Quantum Max Cut on a strip of 4 edge-sharing triangles

On 6 qubits, hᵢⱼ = (1 − SWAPᵢⱼ)/2 projects on a singlet. Bound the top eigenvalue λ of Σ hᵢⱼ over the 9 edges 1–2, 1–3, 2–3, 2–4, 3–4, 3–5, 4–5, 4–6, 5–6.

Bounds are rounded outwards (lower ones down, upper ones up). Percentages come from the printed bounds, and the share of λ that the matching achieves is rounded down.

Any state's score bounds λ from below. A maximum cut, {1,4,5} | {2,3,6}, misses 2–3, 4–5, and scores 7/2 as a product state. Singlets on the matching 1–2, 3–5, 4–6 leave 1/4 on the other edges, and score 3 + 6/4 = 4.5.

From above, a star of d edges has Σh ≤ (d+1)/2, so the positive parts of 2⟨h⟩ − 1 form a fractional matching. Its dual, yᵢ + yⱼ ≥ 1 with y = 1/2 on every vertex, gives λ ≤ (9 + 3)/2 = 6.

Squares of Hermitian operators are nonnegative, and expand by h² = h and {hᵢⱼ, hᵢₖ} = (hᵢⱼ + hᵢₖ − hⱼₖ)/2. Images are under (1 6)(2 5)(3 4).
  (3 − 2(h₁₂ + h₂₄) − h₂₃)² = 9 − 5(h₁₂ + h₂₄) − 3h₂₃ − (h₁₃ + h₃₄) − 2h₁₄, weight 59, 2 images
  (8 − 4h₁₃ − 3h₃₄ − 5h₃₅)² = 64 − 32h₁₃ − 25.5h₃₄ − 37.5h₃₅ − 6h₁₄ − 10h₁₅ − 7.5h₄₅, weight 1, 2 images
  (9 − 4(h₁₃ + h₃₄) − h₂₃ − 5h₃₅)² = 81 − 36(h₁₃ + h₃₄) − 10.5h₂₃ − 42.5h₃₅ − 2(h₁₂ + h₂₄) − 8h₁₄ − 10(h₁₅ + h₄₅) − 2.5h₂₅, weight 6, 2 images
  (3 − 2(h₁₂ + h₁₃ + h₂₃))² = 9 − 6(h₁₂ + h₁₃ + h₂₃), weight 49, 2 images
The weighted sum is ≥ 0, with constant 2×59×9 + 2×64 + 2×6×81 + 2×49×9 = 3044. Dropping non-edges, each coefficient of −h should reach 601:
  1–2, 5–6: 59×5 + 6×2 + 49×6 = 601
  1–3, 4–6: 59×1 + 32 + 6×36 + 49×6 = 601
  2–3, 4–5: 59×3 + 7.5 + 6×10.5 + 6×10 + 49×6 = 601.5
  2–4, 3–5: 59×5 + 37.5 + 6×2 + 6×42.5 = 599.5, short by 1.5 each
  3–4: 2×59×1 + 2×25.5 + 2×6×36 = 601
Since h ≤ 1, λ ≤ (3044 + 3)/601 < 5.0699.

Diagonalization certifies 4.95871 ≤ λ ≤ 4.95872. Measured from the lower end, the stars are 21% off and these squares 2.2%. At level k of a hierarchy, a semidefinite program finds the best sum of squares of degree-k polynomials in Paulis or swaps:
  Pauli level 1 (9 moments): λ ≤ 6.0872, 23% off
  swap level 1 (36 moments): λ ≤ 4.9604, 0.034% off
  Pauli level 2 (36 moments): λ ≤ 4.95872, <0.001% off
  swap level 2 (47 moments, 0.2 s): λ ≤ 4.95872, <0.001% off

Total spin 3 scores 0. For each lower total spin S, the top eigenvalue, and its bound from swap level 1 with ⟨hS²⟩ = S(S+1)⟨h⟩ imposed:
  S = 2, irrep [5,1], dimension 6 − 1 = 5: x/2 ≈ 2.671, where x³ − 10x² + 29x − 22 = 0; bound 2.672
  S = 1, irrep [4,2], dimension 15 − 6 = 9: 4.255; bound 4.286
  S = 0, irrep [3,3], dimension 20 − 15 = 5: x/2 ≈ 4.959, where x⁴ − 28x³ + 284x² − 1228x + 1884 = 0; bound 4.959
Only S = 0 has a bound reaching λ.

By the printed squares alone, the matching achieves 4.5/5.0699 ≥ 88.7% of λ.